From DQG towards DQG+T1+T2, one inequality at a time: phosphorus trichloride (PCl₃) with P–Cl1 at 4.1 Å, (6e, 6o)

The model geometry is C3v, with these bond lengths in Å: each P–Cl 2.06. Angle: Cl1–P–Cl2 101°. From there P–Cl1 is set to 4.1 Å, the pieces moving rigidly. H is the Coulomb Hamiltonian of 6 electrons in the 6 natural orbitals of a ¹A′ CASSCF/def2-SVP solution, with 30 inner orbitals (19 a′, 11 a″) kept full. This finite model is defined by its integrals in double precision, and its lower bounds say nothing about the continuum.

Orbitals (Cs labels; main atomic weights; outer means beyond the valence shells):
1 (a″): σ(P–Cl2, P–Cl3); Cl2/Cl3 3p 70%, P 3p 28%
2 (a′): on P; P 3s 63%, P 3p 29%
3 (a′): σ(P–Cl1); Cl1 3p 52%, P 3p 44%
4 (a′): σ*(P–Cl1); Cl1 3p 48%, P 3p 47%
5 (a″): σ*(P–Cl2, P–Cl3); P 3p 61%, Cl2/Cl3 3p 20%, non-valence 15%
6 (a′): partly outer

The determinant Φ with occupations |222000⟩ lies at −1718.5301 hartree. E is H's lowest singlet eigenvalue, in millihartree (mEh) from there, and −E will be called the correlation energy. Starting from the DQG lower bound, how much does each short violated inequality of type T1 or T2 buy?

Energy bounds are rounded outwards (lower ones down, upper ones up). The gaps and percentages that follow come from the printed numbers.

⟨H⟩ is linear in the one- and two-electron density matrices (the moments), so its minimum under conditions that every state obeys is a lower bound, here certified in interval arithmetic. The minimizing moments are called the optimum. With annihilators a, occupations n = a†a and their total N, ⟨B†B⟩ ≥ 0 for any linear combination B of monomials aa (D), a†a† (Q) or a†a (G). For aaa (T1) or a†aa (T2), the three-electron terms cancel in ⟨B†B + BB†⟩ ≥ 0. The moments are spin-invariant, and obey the sum rules ⟨X(N − 6)⟩ = ⟨XS_z⟩ = 0 for X = 1 or a†a.

Full CI (95 ¹A′ functions) gives a state Ψ with the leading weights |222000⟩ 0.570, |220200⟩ 0.400, |211101⟩ 0.011, |202020⟩ 0.0063, |200220⟩ 0.0045, |202002⟩ 0.0027 and occupations 1.996, 1.957, 1.173, 0.827, 0.026, 0.022. With such a weight, Φ may lie well above the Hartree–Fock determinant, which would make relative gaps look smaller. Ψ proves E ≤ −166.9737 and is numerically exact, so a lower bound's gap to that is its own slack. DQG gives E ≥ −172.48, a gap of 3.3% of the correlation energy, and DQG+T1+T2 gives E ≥ −167.0095 (0.021%, in 0.5 s). Each step below finds a few monomials that expose a violation in the last optimum, imposes the condition on all their combinations (a small block of its matrix), and minimizes again. Progress is given as a share of the way from DQG to DQG+T1+T2. Moments are uncertified, and those of the DQG optimum include the occupations 1.987, 1.955, 1.181, 0.818, 0.033, 0.026.

Step 1. The optimum violates T2 on orbitals 2 [on P], 3 [σ(P–Cl1)], 4 [σ*(P–Cl1)] and 6 [partly outer]. Take B₁ = a†₂↓a₆↓a₃↑ and B₂ = a†₂↓a₄↓a₂↑ (braces are anticommutators).
rounded mean of | Ψ | DQG
{B₁†, B₁} = (1−n₂↓)n₃↑n₆↓ + n₂↓(1−n₃↑)(1−n₆↓) = n₂↓ − n₂↓n₃↑ − n₂↓n₆↓ + n₃↑n₆↓ | 0.406 | 0.405
{B₂†, B₂} = n₂↑(1−n₂↓)n₄↓ + (1−n₂↑)n₂↓(1−n₄↓) | 0.010 | 0.001
{B₁†, B₂} = [(1−n₂↓) + n₂↓]a†₃↑a†₆↓a₄↓a₂↑ = a†₃↑a†₆↓a₄↓a₂↑ | −0.041 | −0.046
In the last column the cross term's size exceeds the Cauchy–Schwarz limit √(0.405×0.001) = 0.020. For B = B₁ + 6B₂, ⟨B†B + BB†⟩ = 0.405 + 36×0.001 − 12×0.046 = −0.111, against 0.274 in Ψ. Then E ≥ −172.29, up by 0.19, and 3.5% of the way.

Step 2. The optimum violates T1 on orbitals 2 [on P], 5 [σ*(P–Cl2, P–Cl3)] and 6 [partly outer]. Take B₁ = a₆↑a₅↓a₅↑ and B₂ = a₆↑a₂↓a₂↑.
rounded mean of | Ψ | after step 1
{B₁†, B₁} = n₅↑n₅↓n₆↑ + (1−n₅↑)(1−n₅↓)(1−n₆↑) = 1 − n₅↑ − n₅↓ − n₆↑ + n₅↑n₅↓ + n₅↑n₆↑ + n₅↓n₆↑ | 0.976 | 0.981
{B₂†, B₂} = n₂↑n₂↓n₆↑ + (1−n₂↑)(1−n₂↓)(1−n₆↑) | 0.011 | 0.009
{B₁†, B₂} = [n₆↑ + (1−n₆↑)]a†₅↑a†₅↓a₂↓a₂↑ = a†₅↑a†₅↓a₂↓a₂↑ | −0.102 | −0.111
In the last column the cross term's size exceeds the Cauchy–Schwarz limit √(0.981×0.009) = 0.094. For B = B₁ + 7B₂, ⟨B†B + BB†⟩ = 0.981 + 49×0.009 − 14×0.111 = −0.132, against 0.087 in Ψ. Then E ≥ −172.02, up by 0.27, and 8.4% of the way.

Step 3. The optimum violates T2 on orbitals 3 [σ(P–Cl1)], 4 [σ*(P–Cl1)] and 5 [σ*(P–Cl2, P–Cl3)]. Take B₁ = a†₅↓a₅↑a₃↑ and B₂ = a†₅↓a₅↑a₄↑.
rounded mean of | Ψ | after step 2
{B₁†, B₁} = n₃↑n₅↑(1−n₅↓) + (1−n₃↑)(1−n₅↑)n₅↓ = n₅↓ + n₃↑n₅↑ − n₃↑n₅↓ − n₅↑n₅↓ | 0.0008 | 0.0005
{B₂†, B₂} = n₄↑n₅↑(1−n₅↓) + (1−n₄↑)(1−n₅↑)n₅↓ | 0.0007 | −0.0008
{B₁†, B₂} = [n₅↑(1−n₅↓) − (1−n₅↑)n₅↓]a†₃↑a₄↑ = (n₅↑ − n₅↓)a†₃↑a₄↑ | 0.0000 | 0.0037
The last column's −0.0008 for B₂ is already impossible, and the cross term makes it worse. For B = B₁ − B₂, ⟨B†B + BB†⟩ = 0.0005 − 0.0008 − 2×0.0037 = −0.0077, against 0.0015 in Ψ. Then E ≥ −171.85, up by 0.17, and 12% of the way.

Step 4. The optimum violates T2 on orbitals 2 [on P], 3 [σ(P–Cl1)], 4 [σ*(P–Cl1)] and 6 [partly outer]. Take B₁ = a†₆↑a₄↑a₂↑ and B₂ = a†₂↓a₃↓a₂↑.
rounded mean of | Ψ | after step 3
{B₁†, B₁} = n₂↑n₄↑(1−n₆↑) + (1−n₂↑)(1−n₄↑)n₆↑ = n₆↑ + n₂↑n₄↑ − n₂↑n₆↑ − n₄↑n₆↑ | 0.4061 | 0.3987
{B₂†, B₂} = n₂↑(1−n₂↓)n₃↓ + (1−n₂↑)n₂↓(1−n₃↓) | 0.0097 | 0.0023
{B₁†, B₂} = [n₂↑ + (1−n₂↑)]a†₂↓a†₄↑a₆↑a₃↓ = a†₂↓a†₄↑a₆↑a₃↓ | −0.0412 | −0.0466
In the last column the cross term's size exceeds the Cauchy–Schwarz limit √(0.3987×0.0023) = 0.0303. For B = B₁ + 6B₂, ⟨B†B + BB†⟩ = 0.3987 + 36×0.0023 − 12×0.0466 = −0.0777, against 0.2609 in Ψ. Then E ≥ −171.75, up by 0.10, and 13% of the way.

Step 5. The optimum violates T1 on orbitals 1 [σ(P–Cl2, P–Cl3)], 2 [on P] and 5 [σ*(P–Cl2, P–Cl3)]. Take B₁ = a₂↓a₂↑a₁↑ and B₂ = a₅↓a₅↑a₁↑.
rounded mean of | Ψ | after step 4
{B₁†, B₁} = n₁↑n₂↑n₂↓ + (1−n₁↑)(1−n₂↑)(1−n₂↓) = 1 − n₁↑ − n₂↑ − n₂↓ + n₁↑n₂↑ + n₁↑n₂↓ + n₂↑n₂↓ | 0.9707 | 0.9750
{B₂†, B₂} = n₁↑n₅↑n₅↓ + (1−n₁↑)(1−n₅↑)(1−n₅↓) | 0.0109 | 0.0104
{B₁†, B₂} = [n₁↑ + (1−n₁↑)]a†₂↑a†₂↓a₅↓a₅↑ = a†₂↑a†₂↓a₅↓a₅↑ | −0.1023 | −0.1086
In the last column the cross term's size exceeds the Cauchy–Schwarz limit √(0.9750×0.0104) = 0.1007. For B = B₁ + 8B₂, ⟨B†B + BB†⟩ = 0.9750 + 64×0.0104 − 16×0.1086 = −0.0970, against 0.0315 in Ψ. Then E ≥ −171.49, up by 0.26, and 18% of the way.

Step 6. The optimum violates T1 on orbitals 1 [σ(P–Cl2, P–Cl3)], 2 [on P], 3 [σ(P–Cl1)], 4 [σ*(P–Cl1)], 5 [σ*(P–Cl2, P–Cl3)] and 6 [partly outer]. Take B₁ = a₆↑a₅↑a₃↓, B₂ = a₅↑a₄↑a₂↓ and B₃ = a₆↑a₄↑a₁↓.
rounded mean of | Ψ | after step 5
{B₁†, B₁} = n₃↓n₅↑n₆↑ + (1−n₃↓)(1−n₅↑)(1−n₆↑) = 1 − n₃↓ − n₅↑ − n₆↑ + n₃↓n₅↑ + n₃↓n₆↑ + n₅↑n₆↑ | 0.4052 | 0.3975
{B₂†, B₂} = n₂↓n₄↑n₅↑ + (1−n₂↓)(1−n₄↑)(1−n₅↑) | 0.0080 | 0.0047
{B₃†, B₃} = n₁↓n₄↑n₆↑ + (1−n₁↓)(1−n₄↑)(1−n₆↑) | 0.0040 | 0.0039
{B₁†, B₂} = −[n₅↑ + (1−n₅↑)]a†₃↓a†₆↑a₄↑a₂↓ = −a†₃↓a†₆↑a₄↑a₂↓ | 0.0412 | 0.0465
{B₁†, B₃} = [n₆↑ + (1−n₆↑)]a†₃↓a†₅↑a₄↑a₁↓ = a†₃↓a†₅↑a₄↑a₁↓ | 0.0055 | 0.0164
{B₂†, B₃} = [n₄↑ + (1−n₄↑)]a†₂↓a†₅↑a₆↑a₁↓ = a†₂↓a†₅↑a₆↑a₁↓ | −0.0008 | −0.0012
For B = B₁ − 6B₂ − 3B₃, the last column gives ⟨B†B + BB†⟩ = 0.3975 + 36×0.0047 + 9×0.0039 − 12×0.0465 − 6×0.0164 − 36×0.0012 = −0.0978, against 0.1730 in Ψ. Then E ≥ −171.41, up by 0.08, and 20% of the way.

Step 7. The optimum violates T2 on orbitals 2 [on P], 3 [σ(P–Cl1)], 4 [σ*(P–Cl1)] and 6 [partly outer]. Take B₁ = a†₆↓a₃↑a₂↑, B₂ = a†₂↓a₆↑a₃↑ and B₃ = a†₃↓a₄↑a₃↑.
rounded mean of | Ψ | after step 6
{B₁†, B₁} = n₂↑n₃↑(1−n₆↓) + (1−n₂↑)(1−n₃↑)n₆↓ = n₆↓ + n₂↑n₃↑ − n₂↑n₆↓ − n₃↑n₆↓ | 0.573 | 0.583
{B₂†, B₂} = (1−n₂↓)n₃↑n₆↑ + n₂↓(1−n₃↑)(1−n₆↑) | 0.404 | 0.398
{B₃†, B₃} = n₃↑(1−n₃↓)n₄↑ + (1−n₃↑)n₃↓(1−n₄↑) | 0.007 | 0.005
{B₁†, B₂} = [n₃↑ + (1−n₃↑)]a†₂↑a†₂↓a₆↓a₆↑ = a†₂↑a†₂↓a₆↓a₆↑ | −0.067 | −0.077
{B₁†, B₃} = [n₃↑ + (1−n₃↑)]a†₂↑a†₃↓a₆↓a₄↑ = a†₂↑a†₃↓a₆↓a₄↑ | −0.048 | −0.055
{B₂†, B₃} = −[n₃↑ + (1−n₃↑)]a†₃↓a†₆↑a₄↑a₂↓ = −a†₃↓a†₆↑a₄↑a₂↓ | 0.041 | 0.046
For B = B₁ − B₂ + 9B₃, the last column gives ⟨B†B + BB†⟩ = 0.583 + 0.398 + 81×0.005 + 2×0.077 − 18×0.055 − 18×0.046 = −0.278, against 0.076 in Ψ. Then E ≥ −171.19, up by 0.22, and 24% of the way.

Step 8. The optimum violates T2 on orbitals 2 [on P], 3 [σ(P–Cl1)], 4 [σ*(P–Cl1)] and 6 [partly outer]. Take B₁ = a†₆↓a₄↑a₂↑ and B₂ = a†₂↓a₃↑a₂↑.
rounded mean of | Ψ | after step 7
{B₁†, B₁} = n₂↑n₄↑(1−n₆↓) + (1−n₂↑)(1−n₄↑)n₆↓ = n₆↓ + n₂↑n₄↑ − n₂↑n₆↓ − n₄↑n₆↓ | 0.4040 | 0.3989
{B₂†, B₂} = n₂↑(1−n₂↓)n₃↑ + (1−n₂↑)n₂↓(1−n₃↑) | 0.0026 | 0.0005
{B₁†, B₂} = [n₂↑ + (1−n₂↑)]a†₂↓a†₄↑a₆↓a₃↑ = a†₂↓a†₄↑a₆↓a₃↑ | 0.0210 | 0.0277
In the last column the cross term's size exceeds the Cauchy–Schwarz limit √(0.3989×0.0005) = 0.0141. For B = B₁ − 10B₂, ⟨B†B + BB†⟩ = 0.3989 + 100×0.0005 − 20×0.0277 = −0.1051, against 0.2440 in Ψ. Then E ≥ −171.12, up by 0.07, and 25% of the way.

Some later steps, taken in the same way:
step | type | the block's lowest eigenvalue | E ≥ | of the way | gap over −E
10 | T2 | −0.0020 | −171.02 | 27% | 2.4%
15 | T1 | −0.0016 | −170.67 | 33% | 2.2%
20 | T2 | −0.00093 | −170.23 | 41% | 2.0%
30 | T2 | −0.0015 | −169.34 | 57% | 1.4%
40 | T2 | −0.00063 | −169.07 | 62% | 1.3%

At step 10, withdrawing the block of step 1, 2, 3, 4, 5, 6, 7 or 8 would cost under 0.01, 0.36, 0.10, 0.01, 0.17, 0.27, 0.37 or 0.07 mEh. After step 40, the whole matrices still have an eigenvalue of −0.0035 in T1 and −0.0059 in T2.